3-state Potts model on the bcc lattice, with J₁, J₂, J₄, J₅ and J₆

The infinite bcc lattice consists of the integer points (x, y, z) with all three coordinates even or all odd, with metric R² = x² + y² + z². Each site has one of 3 colours s, and H = Σ J δ(sᵢ, sⱼ), counting each pair once, with couplings labelled by symmetry class.

class | R² | example | pairs per site
1 | 3 | (0,0,0) to (1,1,1) | 4
2 | 4 | (0,0,0) to (2,0,0) | 3
4 | 11 | (0,0,0) to (3,1,1) | 12
5 | 12 | (0,0,0) to (2,2,2) | 4
6 | 16 | (0,0,0) to (4,0,0) | 3

Bound the ground-state energy per site, E₀, for (J₁, J₂, J₄, J₅, J₆) = (−5, 5, −1, 1, 2), (3, 2, 1, 1, −1) and (12, 7, 1, −1, 4).

With spatial averages P = ⟨δ(sᵢ, sⱼ)⟩, the energy per site is E = 4J₁P₁ + 3J₂P₂ + 12J₄P₄ + 4J₅P₅ + 3J₆P₆. An inequality that holds in every state of a small cluster can be averaged over all the cluster's symmetry images. That makes it a linear constraint on these moments in any configuration, periodic or not. Below, a, b, c, … are the values on a cluster's sites, in order, and brackets give the classes of their pairs. Each step adds a constraint that the last optimum violates, and minimizes E again. The steps were picked from a wider search, with the final certificate known.

For (−5, 5, −1, 1, 2), E = −20P₁ + 15P₂ − 12P₄ + 4P₅ + 6P₆. Term by term, E ≥ −32 at the moments (P₁, P₂, P₄, P₅, P₆) = (1, 0, 1, 0, 0).
On the triangle a (0,0,0), b (2,0,0), c (1,1,1) [ac, bc in class 1; ab in 2], weights 1, 1, −1 give ⟨Σ N²⟩ = 3 − 4P₁ + 2P₂ ≥ 1, or L₁ = 1 − 2P₁ + P₂ ≥ 0. Here N is the total weight of the sites of one colour, and 3 integers with a given sum have the least Σ N² when as equal as possible. It was −1 at the last optimum; now linear programming gives E ≥ −22 at (1/2, 0, 1, 0, 0).
On the triangle a (0,0,0), b (0,2,0), c (3,1,1) [ab in 2; ac, bc in 4], weights 1, 1, −1 give ⟨Σ N²⟩ = 3 + 2P₂ − 4P₄ ≥ 1, or L₂ = 1 + P₂ − 2P₄ ≥ 0. It was −1; now E ≥ −17 at (1, 1, 1, 0, 0).
On (1,3,−1), (0,0,0), (3,1,1) [ab, bc in 4; ac in 5], weights 1, −1, 1 give ⟨Σ N²⟩ = 3 − 4P₄ + 2P₅ ≥ 1, or L₃ = 1 − 2P₄ + P₅ ≥ 0. It was −1; now E ≥ −16 at (1/2, 0, 1/2, 0, 0).
On a (−2,0,0), b (0,0,0), c (2,0,0), d (1,1,1) [bd, cd in 1; ab, bc in 2; ad in 4; ac in 6], weights 1, 1, 1, −1 give ⟨Σ N²⟩ = 4 − 4P₁ + 4P₂ − 2P₄ + 2P₆ ≥ 1+1, or L₄ = 1 − 2P₁ + 2P₂ − P₄ + P₆ ≥ 0. It was −1/2; now E ≥ −27/2 at (3/4, 1/2, 1/2, 0, 0).
On a (−2,0,0), b (2,0,0), c (1,1,1), d (0,2,2) [bc, cd in 1; ac in 4; ad, bd in 5; ab in 6], weights 1, 1, −1, 1 give ⟨Σ N²⟩ = 4 − 4P₁ − 2P₄ + 4P₅ + 2P₆ ≥ 1+1, or L₅ = 1 − 2P₁ − P₄ + 2P₅ + P₆ ≥ 0. It was −1; now E ≥ −13 at (1, 1, 1, 1, 0).
On a (−2,0,0), b (0,0,0), c (2,0,0), d (−1,1,1), e (1,1,1) [ad, bd, be, ce in 1; ab, bc, de in 2; ae, cd in 4; ac in 6], weights 1, 1, 1, −1, −1 give ⟨Σ N²⟩ = 5 − 8P₁ + 6P₂ − 4P₄ + 2P₆ ≥ 1, or L₆ = 2 − 4P₁ + 3P₂ − 2P₄ + P₆ ≥ 0. It was −1; now E ≥ −11 at (1/4, 0, 1/2, 0, 0).
On a (−2,0,0), b (2,0,0), c (−1,1,1), d (1,1,1), e (0,−2,2), f (0,2,2), with [ab] for δ(a, b), add these lines, whose means follow the arrows:
  −([ac] + [bd] + [cf] + [df]) → −4P₁
  [cd] → P₂
  −([ad] + [bc] + [ce] + [de]) → −4P₄
  [ae] + [af] + [be] + [bf] → 4P₅
  [ab] + [ef] → 2P₆
Over 3⁶ states the least sum is −2, so L₇ = 2 − 4P₁ + P₂ − 4P₄ + 4P₅ + 2P₆ ≥ 0. It was −1; now E ≥ −10 at (1/2, 0, 1/2, 0, 1).
The certificate is E + 10 = 4L₆ + L₇ + 2P₂, in which no term is negative. From above, a search of periodic cells suggests colour 1 where x + y + z ≡ 0 mod 3; colour 2 for 1; otherwise colour 3 (3-site cell). Per cell 3 of 12, 0 of 9, 18 of 36, 3 of 12 and 0 of 9 pairs are alike, and the moments are (1/4, 0, 1/2, 1/4, 0), so E₀ = −10.
Relative to the ordering energy (a uniformly random configuration’s energy minus this one’s), −7/3 + 10 = 23/3, the gap went 287%, 157%, 91%, 78%, 46%, 39%, 13%, 0, and dropping one constraint reopens it to 26% (L₆) or 13% (L₇). The simpler choice of colour 1 everywhere has moments (1, 1, 1, 1, 1), so the certificate's nonzero terms are L₇ = 1 and P₂ = 1, and it lies 1 + 2·1 = 3 above the lower bound.

For (3, 2, 1, 1, −1), E = 12P₁ + 6P₂ + 12P₄ + 4P₅ − 3P₆. With L₁ to L₇, E ≥ −3 at (0, 0, 0, 0, 1).
On a (−1,−1,−1), b (0,0,0), c (2,0,0), d (1,1,1) [ab, bd, cd in 1; bc in 2; ac in 4; ad in 5], unit weights give ⟨Σ N²⟩ = 4 + 6P₁ + 2P₂ + 2P₄ + 2P₅ ≥ 4+1+1, or L₈ = −1 + 3P₁ + P₂ + P₄ + P₅ ≥ 0. It was −1; now E ≥ 1 at (0, 0, 0, 1, 1).
On the tetrahedron a (3,1,−1), b (0,0,0), c (0,2,0), d (3,1,1) [ad, bc in 2; ab, ac, bd, cd in 4], unit weights give ⟨Σ N²⟩ = 4 + 4P₂ + 8P₄ ≥ 4+1+1, or L₉ = −1 + 2P₂ + 4P₄ ≥ 0. It was −1; now E ≥ 2 at (0, 1/2, 0, 1/2, 1).
The certificate is E − 2 = 4L₈ + L₉ + 4P₄ + 3(1 − P₆). Take colour 1 where x + y + z ≡ 0 mod 4; colour 2 for 2; otherwise colour 3 (4-site cell). Per cell 0 of 16, 6 of 12, 0 of 48, 8 of 16 and 12 of 12 pairs are alike, which matches the optimum, so E₀ = 2.
Relative to the ordering energy, 31/3 − 2 = 25/3, the gap went 60%, 12%, 0, and dropping one constraint reopens it to 24% (L₈) or 12% (L₉). For general couplings the multipliers are 4J₅ on L₈, (3J₂ − 4J₅)/2 on L₉, 4J₁ − 12J₅ on P₁, 12J₄ + 4J₅ − 6J₂ on P₄ and −3J₆ on (1 − P₆). Varying J₅ alone, the proof holds for 0 ≤ J₅ ≤ 1.

For (12, 7, 1, −1, 4), E = 48P₁ + 21P₂ + 12P₄ − 4P₅ + 12P₆. With L₁ to L₉, E ≥ −1 at (0, 0, 1/4, 1, 0).
On (−2,0,0), (2,0,0), (0,2,2) [ac, bc in 5; ab in 6], weights 1, 1, −1 give ⟨Σ N²⟩ = 3 − 4P₅ + 2P₆ ≥ 1, or L₁₀ = 1 − 2P₅ + P₆ ≥ 0. It was −1; now E ≥ 4 at (0, 0, 1/2, 1/2, 0).
On a (1,1,−1), b (0,0,0), c (2,0,0), d (0,2,0), e (2,2,0), f (−1,1,1), g (1,1,1), k (3,1,1), add:
  2([ab] + [ac] + [ad] + [ae] + [bg] + [cg] + [dg] + [eg]) + [bf] + [ck] + [df] + [ek] → 20P₁
  2([ag] + [fg] + [gk]) + [bc] + [bd] + [ce] + [de] → 10P₂
  [bk] + [cf] + [dk] + [ef] → 4P₄
  4[fk] → 4P₆
  [be] + [cd] − ([af] + [ak]) → 0, in a further class 3, with R² = 8
Over 3⁸ states the least sum is 7, so L₁₁ = −7 + 20P₁ + 10P₂ + 4P₄ + 4P₆ ≥ 0. It was −5; now E ≥ 127/10 at (0, 7/10, 0, 1/2, 0).
On the tetrahedron a (0,0,0), b (4,0,0), c (1,−3,1), d (1,1,1) [ad in 1; ac, bd in 4; ab, cd in 6; bc in a further class 7, with R² = 19], unit weights give ⟨Σ N²⟩ = 4 + 2P₁ + 4P₄ + 4P₆ + 2P₇ ≥ 4+1+1, or −1 + P₁ + 2P₄ + 2P₆ + P₇ ≥ 0. On a (0,−2,−2), b (−2,0,0), c (2,0,0), d (1,1,1) [cd in 1; bd in 4; ab, ac in 5; bc in 6; ad in 7], weights −1, 1, 1, 1 give ⟨Σ N²⟩ = 4 + 2P₁ + 2P₄ − 4P₅ + 2P₆ − 2P₇ ≥ 1+1, or 1 + P₁ + P₄ − 2P₅ + P₆ − P₇ ≥ 0. Adding these two cancels P₇ and leaves L₁₂ = 2P₁ + 3P₄ − 2P₅ + 3P₆ ≥ 0. It was −1; now E ≥ 27/2 at (0, 1/2, 0, 3/4, 1/2).
On the sites of L₁₁, add:
  6([ab] + [ac] + [ad] + [ae] + [bg] + [cg] + [dg] + [eg]) + 3([bf] + [ck] + [df] + [ek]) → 60P₁
  6[ag] + 4([fg] + [gk]) + 3([bd] + [ce]) + 2([bc] + [de]) → 24P₂
  [bk] + [cf] + [dk] + [ef] → 4P₄
  7[fk] → 7P₆
  2([be] + [cd]) − 2([af] + [ak]) → 0, in class 3
Over 3⁸ states the least sum is 16, so L₁₃ = −16 + 60P₁ + 24P₂ + 4P₄ + 7P₆ ≥ 0. It was −1/2; now E ≥ 4027/294 at (11/294, 131/294, 4/147, 209/294, 62/147).
On the tetrahedron a (0,0,0), b (4,0,0), c (1,−3,1), d (1,1,1) [ad in 1; ac, bd in 4; ab, cd in 6; bc in 7], unit weights give ⟨Σ N²⟩ = 4 + 2P₁ + 4P₄ + 4P₆ + 2P₇ ≥ 4+1+1, or −1 + P₁ + 2P₄ + 2P₆ + P₇ ≥ 0. On a (0,−2,−2), b (−2,0,0), c (0,0,0), d (2,0,0), e (−1,1,1), f (1,1,1) [be, ce, cf, df in 1; bc, cd, ef in 2; ac in 3; bf, de in 4; ab, ad in 5; bd in 6; ae, af in 7], weights −1, 1, 1, 1, 1, 1 give ⟨Σ N²⟩ = 6 + 8P₁ + 6P₂ + 4P₄ − 4P₅ + 2P₆ − 2P₃ − 4P₇ ≥ 4+1+1, or 4P₁ + 3P₂ + 2P₄ − 2P₅ + P₆ − P₃ − 2P₇ ≥ 0. On a (1,1,−1), b (0,0,0), c (2,0,0), d (0,2,0), e (2,2,0), f (1,1,1), g (1,1,3) [ab, ac, ad, ae, bf, cf, df, ef in 1; af, bc, bd, ce, de, fg in 2; be, cd in 3; bg, cg, dg, eg in 4; ag in 6], weights 2, 1, 1, 1, 1, 1, 1 give ⟨Σ N²⟩ = 10 + 24P₁ + 14P₂ + 8P₄ + 4P₆ + 4P₃ ≥ 9+9+4, or −6 + 12P₁ + 7P₂ + 4P₄ + 2P₆ + 2P₃ ≥ 0. Adding these three with weights 4, 2 and 1 cancels P₃ and P₇ and leaves L₁₄ = −10 + 24P₁ + 13P₂ + 16P₄ − 4P₅ + 12P₆ ≥ 0. It was −193/294; now E ≥ 3054/217 at (0, 116/217, 11/217, 309/434, 92/217).
On a cluster of 12 sites, optimized weights (not listed), checked on all 3¹² states, give L₁₅ = −19 + 106P₁ + 41P₂ + 10P₄ − 20P₅ + 21P₆ ≥ 0. It was −415/217; now E ≥ 14073/995 at (231/3980, 939/1990, 1019/3980, 3807/7960, 24/995).
The certificate is E − 14073/995 = (263/995)L₁₁ + (332/995)L₁₂ + (382/995)L₁₃ + (479/995)L₁₄ + (14/199)L₁₅. Take colour 1 where x + y + z ≡ 0, 2 mod 6; colour 2 for 1, 4; otherwise colour 3 (6-site cell). Per cell 2 of 24, 6 of 18, 12 of 72, 12 of 24 and 6 of 18 pairs are alike, and the moments are (1/12, 1/3, 1/6, 1/2, 1/3), so 14073/995 ≤ E₀ ≤ 15. The gap, (332/995)·(2/3) + (479/995)·1 + (14/199)·(13/6) = 852/995, comes from L₁₂ = 2/3, L₁₄ = 1 and L₁₅ = 13/6. The search did not close it.
Relative to the ordering energy, 89/3 − 15 = 44/3, the gap went 109%, 75%, 16%, 10%, 8.9%, 6.3%, 5.8%, and dropping one constraint widens it to 5.9% (L₁₁), 6.0% (L₁₂), 7.1% (L₁₃), 8.1% (L₁₄) or 6.3% (L₁₅). The simpler choice of colour 1 where x + y + z ≡ 0 mod 3; colour 2 for 1; otherwise colour 3 (3-site cell) has moments (1/4, 0, 1/2, 1/4, 0), so the certificate's nonzero terms are L₁₂ = 3/2, L₁₃ = 1, L₁₄ = 3 and L₁₅ = 15/2, and it lies (332/995)·(3/2) + (382/995)·1 + (479/995)·3 + (14/199)·(15/2) = 2842/995 above the lower bound.

The searches whose results were kept took 2 s.